A two-dimensional trion with unlike holes: a lower bound from the local energy, built term by term

Particles 1, 2 and 3 move in the xy plane with masses 1, 20 and 1 and charges 1, 1 and −1, and their centre of mass is at rest. The distances of 1 and 2 from 3 are a and b, and from each other u. Throughout, ∇² stands for Σ∇ᵢ²/mᵢ and ∇f·∇g for Σ∇ᵢf·∇ᵢg/mᵢ, summed over the moving particles. E is the ground-state energy. In units with ħ = 1, in which the Coulomb energy of unit charges at unit distance is 1,
  H = −∇²/2 + V, with V = −1/a − 1/b + 1/u.
A large variational calculation gives E ≈ −1.91069 (computed), and the continuum starts at −40/21. The task is to prove a lower bound without a basis set.

The configurations are |a − b| ≤ u ≤ a + b. The cosines of the triangle's angles at 1, 2 and 3 are c₁ = (a² + u² − b²)/(2au), c₂ = (b² + u² − a²)/(2bu) and c = (a² + b² − u²)/(2ab). The lowest state is unique and has no nodes, so it is a function of a, b and u. With Δ = ∇²,
  |∇a|² = 2, |∇b|² = 21/20, |∇u|² = 21/20, ∇a·∇b = c, ∇a·∇u = c₁, ∇b·∇u = c₂/20, Δa = 2/a, Δb = 21/(20b), Δu = 21/(20u).

The local energy of φ = exp(−S) is
  W = Hφ/φ = V + ΔS/2 − |∇S|²/2.
For any state ψ of this form, integration by parts gives ⟨ψ|H − W|ψ⟩ = ∫|∇ψ − ψ∇φ/φ|²/2 ≥ 0, so E ≥ inf W (Barta's inequality). Here S must be finite inside the region. It may have cusps, but no kink across a surface, which would add a delta function to W. W is concave in the coefficients of S, so optimizing them is a convex problem with one constraint for each configuration, and only a few constraints are active. Adding a multiple of f to S changes W at the rate Δf/2 − ∇S·∇f. It can raise the best bound by at most its coefficient times the sum of these rates, weighted by the active constraints' Lagrange multipliers. Limits are for ε → 0⁺. Where W diverges, the constraint is that its leading coefficient is not negative, and the rates are those of that coefficient. The rates use the printed coefficients. Multipliers and optimized values are only computed. The multipliers add up to 1, apart from those where W diverges, and negligible ones are left out. “Proved” means that W ≥ the bound, with its denominators cleared, was verified rigorously for all configurations by Bernstein subdivision. Proved bounds are rounded down, and the gaps and their percentages come from the bounds and E as printed.

Start with S = αa + βb + γu, for which
  W = (α − 1)/a + (21β − 40)/(40b) + (21γ + 40)/(40u) − α² − 21β²/40 − 21γ²/40 − αβc − αγc₁ − βγc₂/20.
With γ = 0, β = 1.91 and α = 1, E ≥ −4.9 is proved, which leaves a gap of 3.0 to the computed E.
At the optimum, the active constraints are:
  (1) a = 1/ε + 1, b = 1, u = 1/ε (particle 1 far away, in line on the same side of 3): W → −α² − αβ − αγ − 21β²/40 + βγ/20 − 21γ²/40 + 21β/40 − 1, multiplier 0.5
  (2) a = 1, b = 1/ε + 1, u = 1/ε (particle 2 far away, in line on the same side of 3): W → −α² − αβ + αγ − 21β²/40 − βγ/20 − 21γ²/40 + α − 1, multiplier 0.5
  (3) a = 1 + ε, b = ε, u = 1 (particle 2 at 3, in line on the same side of 3): εW → 21β/40 − 1, multiplier 5.2
  (4) a = ε, b = 1 + ε, u = 1 (particle 1 at 3, in line on the same side of 3): εW → α − 1, multiplier 3.4
Constraint (1) lies on a = 1/ε + ℓ, b = ℓ, u = 1/ε for some ℓ, where
  W → (21β − 40)/(40ℓ) − (α + 0.5β + 0.5γ)² − 11(β − γ)²/40.

Each new term comes from a scan of simple ones, with constants sized from the variational wave function. Every candidate in turn is added, with all the coefficients roughly optimized, and one is picked by how much of the gap it closes, with a penalty for a long Δf. The other candidates shown are sampled afterwards, favouring those that gain, but leaving out any that beat it or nearly tie. Pairs of the candidates shown are tried too, though some may be skipped. A pair is kept only if it looks clearly better than those tried that include the term picked and have no tiny coefficient. The search also tries dropping a term that it added earlier, or changing any constant in it. These tries are reported only when they are adopted.

Round 1. About 180 candidates are tried for a term δf, including these:
  f = au/(a + b + u), Δf = (a⁴ + 21a³b − 2a³u + 40a²b² − 40ab²u − 40au³ − 20b⁴ + 40b²u² + 40bu³ + 20u⁴)/(20abu(a + b + u)²).
  f = (u − a)/(30 + a + u), Δf = −2/(a(30 + a + u)) + 21/(20u(30 + a + u)) − 2(u − a)/(a(30 + a + u)²) − 21(u − a)/(20u(30 + a + u)²) + 19/(10(30 + a + u)²) + (61 + 40c₁)(u − a)/(10(30 + a + u)³).
  f = ln(2 + b), Δf = 21/(10b(2 + b)²).
  f = ln(5 + a − b + u), Δf = 2/(a(5 + a − b + u)) − 21/(20b(5 + a − b + u)) + 21/(20u(5 + a − b + u)) − (41 − 20c + 20c₁ − c₂)/(10(5 + a − b + u)²).
  f = b²/(5 + a + b + u), Δf = 21/(5(5 + a + b + u)) − 2b²/(a(5 + a + b + u)²) − 21b²/(20u(5 + a + b + u)²) − b(105 + 80c + 4c₂)/(20(5 + a + b + u)²) + b²(41 + 20c + 20c₁ + c₂)/(5(5 + a + b + u)³).
  f = (b − u)³/(2 + a)², Δf = 63(b − u)²/(20b(2 + a)²) − 63(b − u)²/(20u(2 + a)²) + 3(21 − c₂)(b − u)/(5(2 + a)²) − 4(b − u)³/(a(2 + a)³) + 12(b − u)²(c₁ − c)/(2 + a)³ + 12(b − u)³/(2 + a)⁴.
  f = a²/(b + u), Δf = 8/(b + u) − 21a²/(20b(b + u)²) − 21a²/(20u(b + u)²) − 4a(c + c₁)/(b + u)² + a²(21 + c₂)/(5(b + u)³).
The rates are left out, because not all their weighted sums are reliable.
With all the coefficients optimized again:
  f | best δ | bound
  au/(a + b + u) | no gain (meaning under about 1% of what is left to gain)
  (u − a)/(30 + a + u) | no gain
  ln(2 + b) | 0.83 | −4.58
  ln(5 + a − b + u) | 4.3 | −4.42
  b²/(5 + a + b + u) | −1.1 | −4.43
  (b − u)³/(2 + a)² | no gain
  a²/(b + u) | −0.30 | −3.89
Keep a²/(b + u), so that S = αa + βb + γu + δa²/(b + u).
With δ = −0.3, γ = 0.7, β = 1.72 and α = 1, E ≥ −3.94 is proved, which leaves a gap of 2.0.
At the optimum, the active constraints are:
  (1) a = 1/ε, b = 1/ε² + 1/ε, u = 1/ε² (both far away, in line on the same side of 3): W → −α² − αβ + αγ − 21β²/40 − βγ/20 − 21γ²/40, multiplier 0.62
  (2) a = 2/ε, b = 1/ε, u = 1/ε (both far away, in line on the same side of 3): W → −α² − αβ − αγ − 2αδ − 21β²/40 + βγ/20 − βδ − 21γ²/40 − γδ − δ², multiplier 0.38
  (3) a = ε, b = 1 + ε, u = 1 (particle 1 at 3, in line on the same side of 3): εW → α − 1, multiplier 2.5
  (4) a = ε, b = 0.155ε, u = 1.155ε (both at 3, in line on opposite sides of 3): the coefficient of 1/ε in W, multiplier 0.8

Round 2. About 180 candidates are tried for a term ηf, including these:
  f = a(b − u)/(2 + b + u).
  f = bu/(a + b + u), Δf = −(a⁴ − 2a²b² + 2a²bu − 2a²u² − 21ab³ − 21au³ − 20b⁴ + 40b³u + 40bu³ − 20u⁴)/(20abu(a + b + u)²).
  f = (u − a)³/(2 + b)², Δf = −6(u − a)²/(a(2 + b)²) + 63(u − a)²/(20u(2 + b)²) + 3(61 − 40c₁)(u − a)/(10(2 + b)²) − 21(u − a)³/(10b(2 + b)³) + 3(20c − c₂)(u − a)²/(5(2 + b)³) + 63(u − a)³/(10(2 + b)⁴).
  f = (u − a)²/(5 + a + u)².
  f = ab/(a + b + u), Δf = 21a/(20b(a + b + u)) + 2b/(a(a + b + u)) + 2c/(a + b + u) − a(63 + 40c + 2c₂)/(20(a + b + u)²) − 21ab/(20u(a + b + u)²) − 2b(3 + c + c₁)/(a + b + u)² + ab(41 + 20c + 20c₁ + c₂)/(5(a + b + u)³).
  f = 1/(5 + b + u), Δf = −21/(20b(5 + b + u)²) − 21/(20u(5 + b + u)²) + (21 + c₂)/(5(5 + b + u)³).
  f = ln(0.5 + b), Δf = 21/(10b(1 + 2b)²).
The rates are left out, because not all their weighted sums are reliable.
With all the coefficients optimized again:
  f | best η | bound
  a(b − u)/(2 + b + u) | −0.058 | −3.87
  bu/(a + b + u) | 0.20 | −3.87
  (u − a)³/(2 + b)² | 0.016 | −3.85
  (u − a)²/(5 + a + u)² | no gain
  ab/(a + b + u) | 0.49 | −3.66
  1/(5 + b + u) | −12 | −3.16
  ln(0.5 + b) | 0.44 | −2.93
Some of their pairs, including the one that looked best, as ηf + ζg:
  f | g | best η, ζ | bound
  (u − a)³/(2 + b)² | 1/(5 + b + u) | 0.043, −11 | −3.02
  1/(5 + b + u) | ln(0.5 + b) | −8.1, 0.26 | −2.80
  bu/(a + b + u) | 1/(5 + b + u) | 0.96, −12 | −2.82
  a(b − u)/(2 + b + u) | 1/(5 + b + u) | 0.32, −21 | −2.63
Keep a(b − u)/(2 + b + u) and 1/(5 + b + u), so that S = αa + βb + γu + δa²/(b + u) + ηa(b − u)/(2 + b + u) + ζ/(5 + b + u).
With ζ = −20, η = 0.3, δ = −0.32, γ = 0.05, β = 1.05 and α = 1.02, E ≥ −2.65 is proved, which leaves a gap of 0.74.
At the optimum, the active constraints are:
  (1) a = 1.08, b = 0.16, u = 1.1 (93° apart as seen from 3): multiplier 0.55
  (2) a = 0.22, b = 2.04, u = 1.82 (in line on the same side of 3): multiplier 0.31
  (3) a = 1/ε², b = 1/ε² + 1/ε, u = 1/ε (both far away, in line on the same side of 3): multiplier 0.1
  (4) a = 0.7, b = 0.09, u = 0.79 (in line on opposite sides of 3): multiplier 0.04
  (5) a = 10 + ε, b = ε, u = 10 (particle 2 at 3, in line on the same side of 3): εW → 21β/40 − 21δ/40 − 7ζ/3000 + 77η/96 − 1, multiplier 0.16

Round 3. About 180 candidates are tried for a term κf, including these:
  f = (a − b)²/(5 + u)², Δf = 4(a − b)/(a(5 + u)²) − 21(a − b)/(10b(5 + u)²) + (61 − 40c)/(10(5 + u)²) − 21(a − b)²/(10u(5 + u)³) + 2(a − b)(c₂ − 20c₁)/(5(5 + u)³) + 63(a − b)²/(10(5 + u)⁴).
  f = b²/(30 + a + b + u), Δf = 21/(5(30 + a + b + u)) − 2b²/(a(30 + a + b + u)²) − 21b²/(20u(30 + a + b + u)²) − b(105 + 80c + 4c₂)/(20(30 + a + b + u)²) + b²(41 + 20c + 20c₁ + c₂)/(5(30 + a + b + u)³).
  f = ln(2 + u), Δf = 21/(10u(2 + u)²).
  f = u²/(2 + a + b), Δf = 21/(5(2 + a + b)) − 2u²/(a(2 + a + b)²) − 21u²/(20b(2 + a + b)²) − u(20c₁ + c₂)/(5(2 + a + b)²) + u²(61 + 40c)/(10(2 + a + b)³).
  f = ab/(a + b + u).
  f = (u − a)²/(10 + a + u)².
With all the coefficients optimized again:
  f | rates at (1), (2), (3), (4), (5) | weighted sum | best κ | bound
  (a − b)²/(5 + u)² | −0.0099, −0.30, 0, 0.051, −0.047 | −0.10 | −0.41 | −2.59
  b²/(30 + a + b + u) | 0.045, −0.23, −1.1, 0.057, 0 | −0.15 | −1.6 | −2.53
  ln(2 + u) | −0.28, 0.20, 0, −0.31, 0 | −0.10 | −2.3 | −2.48
  u²/(2 + a + b) | −0.34, 1.5, 0, −0.67, −0.36 | 0.19 | no gain
  ab/(a + b + u) | 0.33, 0.64, −1.5, 1.2, 0.26 | 0.32 | 0.57 | −2.51
  (u − a)²/(10 + a + u)² | 0.0072, 0.018, 0, 0.0049, 0 | 0.0097 | no gain
Keep ln(2 + u), so that S = αa + βb + γu + δa²/(b + u) + ηa(b − u)/(2 + b + u) + ζ/(5 + b + u) + κ ln(2 + u).
With κ = −2.4, ζ = −23, η = 0.38, δ = −0.3, γ = 0.56, β = 0.93 and α = 1.02, E ≥ −2.51 is proved, which leaves a gap of 0.60.
At the optimum, the active constraints are:
  (1) a = 1.73, b = 0.16, u = 1.75 (95° apart as seen from 3): multiplier 0.55
  (2) a = 0.22, b = 1.37, u = 1.15 (in line on the same side of 3): multiplier 0.29
  (3) a = 1/ε², b = 1/ε, u = 1/ε² + 1/ε (both far away, in line on opposite sides of 3): multiplier 0.08
  (4) a = 1/ε, b = 1/ε + 2, u = 2 (both far away, in line on the same side of 3): multiplier 0.05
  (5) a = 1.72, b = 0.18, u = 1.72 (87° apart as seen from 3): multiplier 0.03
  (6) a = 9 + ε, b = ε, u = 9 (particle 2 at 3, in line on the same side of 3): εW → 21β/40 − 21δ/40 − 3ζ/1120 + 189η/242 − 1, multiplier 0.15
Constraint (4) lies on a = 1/ε, b = 1/ε + ℓ, u = ℓ for some ℓ, where
  W → (21γ − 21δ − 42η + 40)/(40ℓ) + 21κ/(40ℓ(2 + ℓ)) − 21κ/(40(2 + ℓ)²) − (α + 0.5β − 0.5γ + 2δ + 2η − 0.5κ/(2 + ℓ))² − 11(β + γ − 2δ − 2η + κ/(2 + ℓ))²/40.

Round 4. About 180 candidates are tried for a term νf, including these:
  f = ab/(2 + a + b), Δf = 21a/(20b(2 + a + b)) + 2b/(a(2 + a + b)) + 2c/(2 + a + b) − a(63 + 40c)/(20(2 + a + b)²) − 2b(3 + c)/(2 + a + b)² + ab(61 + 40c)/(10(2 + a + b)³).
  f = ln(0.1 + (u − a)²), Δf = −4(u − a)/(a(0.1 + (u − a)²)) + 21(u − a)/(10u(0.1 + (u − a)²)) + (61 − 40c₁)/(10(0.1 + (u − a)²)) + (40c₁ − 61)(u − a)²/(5(0.1 + (u − a)²)²).
  f = u²/(2 + a + b)², Δf = 21/(5(2 + a + b)²) − 4u²/(a(2 + a + b)³) − 21u²/(10b(2 + a + b)³) − 2u(20c₁ + c₂)/(5(2 + a + b)³) + 3u²(61 + 40c)/(10(2 + a + b)⁴).
  f = ln(5 + a − b + u).
  f = ln(20 + b + u), Δf = 21/(20b(20 + b + u)) + 21/(20u(20 + b + u)) − (21 + c₂)/(10(20 + b + u)²).
  f = b²/(a + u), Δf = 21/(5(a + u)) − 2b²/(a(a + u)²) − 21b²/(20u(a + u)²) − b(20c + c₂)/(5(a + u)²) + b²(61 + 40c₁)/(10(a + u)³).
With all the coefficients optimized again:
  f | rates at (1), (2), (3), (4), (5), (6) | weighted sum | best ν | bound
  ab/(2 + a + b) | 0.41, 0.38, −2.1, −1.3, 0.25, 0.43 | 0.17 | 0.15 | −2.46
  ln(0.1 + (u − a)²) | 10, −4.6, 0, 0, 11, 0 | 4.5 | no gain
  u²/(2 + a + b)² | −0.16, 0.54, 0, 0, −0.080, −0.064 | 0.057 | no gain
  ln(5 + a − b + u) | −0.33, 0.92, 0, 0.053, −0.31, −0.023 | 0.075 | 2.5 | −2.43
  ln(20 + b + u) | 0.030, −0.040, 0, 0, 0.012, 0.018 | 0.0080 | 3.9 | −2.46
  b²/(a + u) | 0.43, −6.7, 0, −2.3, 0.41, 0 | −1.8 | −0.085 | −2.36
Keep b²/(a + u), so that S = αa + βb + γu + δa²/(b + u) + ηa(b − u)/(2 + b + u) + ζ/(5 + b + u) + κ ln(2 + u) + νb²/(a + u).
With ν = −0.09, κ = −2.7, ζ = −24, η = 0.35, δ = −0.3, γ = 0.44, β = 0.97 and α = 0.97, E ≥ −2.38 is proved, which leaves a gap of 0.47.

So far, S = 0.97a + 0.97b + 0.44u − 0.3a²/(b + u) + 0.35a(b − u)/(2 + b + u) − 24/(5 + b + u) − 2.7 ln(2 + u) − 0.09b²/(a + u)
gives E ≥ −2.38. The gap is 16% of the first one, and 7900% of the binding energy. Optimized, all the terms give −2.36, and leaving out one that was added earlier would give:
  without a²/(b + u): −3.65
  without a(b − u)/(2 + b + u): −2.77
  without 1/(5 + b + u): −3.24
  without ln(2 + u): −2.48

The search went further. Those steps are left out, as each gained little or was not proved, but they did lead to a better bound. The best one proved is E ≥ −2.34, which leaves a gap of 0.43, and comes from
  S = 0.96a + 1.16b + 0.42u − 0.2a²/(b + u) + 0.3a(b − u)/(2 + b + u) − 20/(5 + b + u) − 2.4 ln(2 + u) − 0.17b²/(a + u) − 0.3a²/(2 + a).